13 repelling beads joined by 12 springs into a star with arms of 2, 2, 2, 2 and 4 springs

Classical beads a to m move in three dimensions. Each of the springs ab, bc, cd, cf, ch, cj, de, fg, hi, jk, kl, lm has the energy r²/2, and each of the 78 pairs of beads adds 1/r, r being their distance. Springs can cross. Enclose the lowest energy E₀.

Bounds are rounded outwards (lower ones down, upper ones up), the best c down, and energies in other dimensions up. Unless stated otherwise, gaps come from the printed bounds.

For any w > 0, 1/r ≥ m(w) − wr²/2 with m = (3/2)w^(1/3), and equality at w = 1/r³. Giving each pair a weight w leaves Σ m(w) plus a quadratic form in the positions, with the matrix Ω = L − L(w), where L is the springs' graph Laplacian and L(w) that of the weights. So Ω ⪰ 0 proves E₀ ≥ Σ m(w).

Equal weights. The degrees are 1, 2, 5, 2, 1, 2, 1, 2, 1, 2, 2, 2, 1, and det(λ − L) = λ(λ² − 3λ + 1)³(λ⁶ − 15λ⁵ + 82λ⁴ − 207λ³ + 246λ² − 119λ + 13). Its lowest nonzero root, 0.1505, must cover the eigenvalue 13w of L(w), so w = 0.01157 (rounded down) and E₀ ≥ 26.46.

Paths. There are 12, 17, 22, 15, 8, 4 pairs at graph distances D = 1, 2, 3, 4, 5, 6. Try w = c/D³. By Cauchy–Schwarz a pair's r² is at most D times the sum of r² along a shortest path, so it loads each spring there by c/D², shared equally among such paths. The loads, divided by c, are
cj: 1 + 5/4 + 9/9 + 9/16 + 8/25 + 4/36 = 4.2436
bc cd cf ch: 1 + 5/4 + 8/9 + 5/16 + 2/25 + 1/36 = 3.5592
jk: 1 + 2/4 + 6/9 + 9/16 + 8/25 + 4/36 = 3.1603
kl: 1 + 2/4 + 2/9 + 5/16 + 8/25 + 4/36 = 2.4658
ab de fg hi: 1 + 1/4 + 4/9 + 4/16 + 1/25 + 1/36 = 2.0122
lm: 1 + 1/4 + 1/9 + 1/16 + 4/25 + 4/36 = 1.6947
Loads up to 1 keep Ω ⪰ 0, so c ≈ 0.2356. The unrounded c gives m ≈ 0.9265, 0.4633, 0.3088, 0.2316, 0.1853, 0.1544 and E₀ ≥ 31.36. Testing Ω directly allows c = 0.3489, for 35.74.

Free weights. E is convex in the Gram matrix of the beads, so its minimum in 12 dimensions is easy to find, and its unrounded distances give the best w, here rounded down.
pairs | D | r | w | m | r in 3D
ab de fg hi | 1 | 1.232 | 0.535 | 1.2177 | 1.24
bc cd cf ch | 1 | 1.628 | 0.231 | 0.9204 | 1.63–1.64
cj | 1 | 1.822 | 0.165 | 0.8227 | 1.82
jk | 1 | 1.518 | 0.286 | 0.9883 | 1.52
kl | 1 | 1.351 | 0.405 | 1.1098 | 1.35
lm | 1 | 1.158 | 0.644 | 1.2953 | 1.16
ac ce cg ci | 2 | 2.860 | 0.0427 | 0.5243 | 2.87–2.88
bd bf bh df dh fh | 2 | 2.536 | 0.0613 | 0.5914 | 2.25–3.24
bj dj fj hj | 2 | 2.785 | 0.0462 | 0.5382 | 2.59–2.98
ck | 2 | 3.339 | 0.0268 | 0.4489 | 3.34
jl | 2 | 2.868 | 0.0423 | 0.5226 | 2.87
km | 2 | 2.508 | 0.0633 | 0.5978 | 2.51
ad af ah be bg bi dg di ef eh fi gh | 3 | 3.573 | 0.0219 | 0.4197 | 3.21–4.47
aj ej gj ij | 3 | 3.840 | 0.0176 | 0.3902 | 3.60–4.09
bk dk fk hk | 3 | 4.133 | 0.0141 | 0.3624 | 3.89–4.37
cl | 3 | 4.690 | 0.00969 | 0.3198 | 4.70
jm | 3 | 4.026 | 0.0153 | 0.3724 | 4.03
ae ag ai eg ei gi | 4 | 4.437 | 0.0114 | 0.3376 | 3.93–5.69
ak ek gk ik | 4 | 5.029 | 0.00786 | 0.2982 | 4.68–5.37
bl dl fl hl | 4 | 5.408 | 0.00632 | 0.2773 | 5.15–5.67
cm | 4 | 5.848 | 0.005 | 0.2565 | 5.85
al el gl il | 5 | 6.208 | 0.00417 | 0.2414 | 5.82–6.59
bm dm fm hm | 5 | 6.526 | 0.00359 | 0.2297 | 6.26–6.79
am em gm im | 6 | 7.267 | 0.0026 | 0.2063 | 6.85–7.68
Ω has the diagonal 0.29, 0.914, 3.699, 0.914, 0.29, 0.914, 0.29, 0.914, 0.29, 1.236, 1.131, 0.857, 0.248, and exact elimination finds only the positive pivots 0.290, 0.169, 0.789, 0.681, 0.002, 0.636, 0.001, 0.559, 0.001, 0.261, 0.167, 0.01. So E₀ ≥ 38.16. Weights of 14 digits (0.02 s) give 38.18, and with the best of 150 descents in 3D,
38.18 ≤ E₀ ≤ 38.46.

Relative to the upper bound, the gap is 31% with equal weights, 18% with paths, 7.1% with the best c and 0.73% with free weights. The relaxed optimum spans 4 dimensions (numerically), with Σx² = 66.9, 13.1, 13.1, 13.1 along its principal axes. The trial has Σx² = 68.3, 21.4, 16.8. Of the gap, from unrounded values, under 0.1% is the quadratic form Ω, and the tangents lose over 99.9%, led by the rows of ad (35.3%), bd (31.5%) and ae (18.3%). The best energies found in 1D (56.13) and in 2D (39.17) obey the same bound.